Delsarte–Yudin bounds for 52 particles on the sphere S² with the attractive–repulsive power law r⁴ − 8r

N = 52 classical particles lie on the unit sphere in ℝ³, and r is the chord between two. The energy E sums r⁴ − 8r over all 1326 pairs, and E₀ is its minimum. Particles may coincide.

Bounds are rounded outwards (lower ones down, upper ones up). Gaps and the slack on the trial come from the printed bounds, and shares of the slack are rounded so that they add up.

Write r⁴ − 8r as f(t), with t = x·y = 1 − r²/2. The zonal polynomials of S² are P₁ = t, P₂ = (3t² − 1)/2, P₃ = (5t³ − 3t)/2, P₄ = (35t⁴ − 30t² + 3)/8, P₅ = (63t⁵ − 70t³ + 15t)/8, … By the addition theorem, each structure factor S_k = 1 + (1/26) Σ_pairs P_k(t) is a sum of squares. For h = Σ c_k P_k,
E = 1352 c₀ − 26 h(1) + Σ_pairs (f − h) + 26 Σ_(k≥1) c_k S_k,
so E₀ ≥ 1352 c₀ − 26 h(1) if h ≤ f and c₁, c₂, … ≥ 0. Numerically f = −5.33 − 1.60 P₁ + 4.19 P₂ + 0.711 P₃ + 0.416 P₄ + 0.274 P₅ + 0.194 P₆ + … The negative P₁ term rules out h = f.

Linear programs find h, and interval arithmetic proves h ≤ f. The dual optimum (uncertified) gives a particle w partners at each contact point t, and its first negative S_k shows the least degree worth trying next.
degree | t (w) with w ≥ 0.01 | f(t) | lower bound | next S_k ≤ −0.002 (k ≤ 30) | seconds
1 | 0.206 (51) | −7.56 | −10024 | S₂ = −21 | 0.02
2 | 0.566 (51) | −6.7 | −8885 | S₃ = −19 | 0.05
3 | 0.021 (23.6), 0.771 (27.4) | −7.361, −5.204 | −8220 | S₅ = −9.6 | 0.06
5 | 0.135 (28.3), 0.834 (22.7) | −7.529, −4.499 | −8192 | S₆ = −14 | 0.07
7 | −0.117 (14.6), 0.453 (21.4), 0.884 (15) | −6.967, −7.171, −3.799 | −8112 | S₈ = −6.8 | 0.05
9 | −0.192 (10.5), 0.257 (15.6), 0.665 (15.7), 0.928 (9.3) | −6.669, −7.544, −6.099, −3.015 | −8085 | S₁₁ = −4.5 | 0.06
12 | −0.241 (8.1), 0.131 (12), 0.488 (13.2), 0.776 (11.4), 0.948 (6.3) | −6.443, −7.526, −7.047, −5.154, −2.569 | −8075 | S₁₄ = −2.4 | 0.1
16 | −0.268 (6.8), 0.046 (9.2), 0.342 (10.6), 0.619 (11.1), 0.838 (8.8), 0.959 (4.5) | −6.309, −7.41, −7.446, −6.403, −4.449, −2.284 | −8072 | S₁₇ = −1.7 | 0.08
30 | −0.29 (5.3), …, 0.652 (6.8), 0.795 (5.5), 0.897 (5.5), 0.972 (2.7) | −6.194, …, −6.19, −4.954, −3.589, −1.89 | −8070 | – | 0.1

The best of 300 descents has, numerically, the point group C2v and 16 kinds of site, with t from −0.609 to 0.970. Its S_k start 21, 1.3, 1.1, 1.3, 0.0050, 0.49. Its verified energy gives −8070 ≤ E₀ ≤ −7892. Random positions average −7072, so the correlation energy (the amount that the upper bound saves) is 820. Relative to the correlation energy, the gap is 260% at degree 1, 121% at 2, 40% at 3, 37% at 5, 27% at 7, 24% at 9, 22% at 12, 22% at 16 and 22% at 30.

A short certificate is exactly
h = −6.005 + 2.42 P₂ + 1.85 P₃ + 0.09 P₅ + 0.39 P₆ + 0.02 P₈ + 0.1 P₉,
with h ≤ f proved on 18 subintervals. It has h(1) = −1.135 against f(1) = 0, so E₀ ≥ −8090. Its slack on the trial is 198. From unrounded values, the S_k supply 70.0% of that, including S₂ (40.3%), S₃ (26.8%) and S₆ (2.5%). The table shares out the rest, assigning the trial's pairs to the nearest local minimum of f − h.
t | P₂, P₃, P₅, P₆, P₈, P₉ | f | h | pairs | share of slack
−0.194 | −0.444, 0.273, −0.302, −0.093, −0.025, −0.251 | −6.660 | −6.663 | 303 | 24.0%
0.269 | −0.391, −0.355, 0.345, 0.065, −0.19, 0.138 | −7.536 | −7.542 | 367 | 1.9%
0.668 | 0.169, −0.257, −0.308, −0.021, 0.316, 0.188 | −6.078 | −6.081 | 362 | 1.4%
0.927 | 0.789, 0.601, 0.159, −0.05, −0.342, −0.401 | −3.035 | −3.036 | 294 | 2.7%

The same h gives E₀ ≥ −3.0025N² + 0.5675N for every N.
N | lower | upper
50 | −7478 | −7296
51 | −7781 | −7591
52 | −8090 | −7892
53 | −8404 | −8199
54 | −8725 | −8512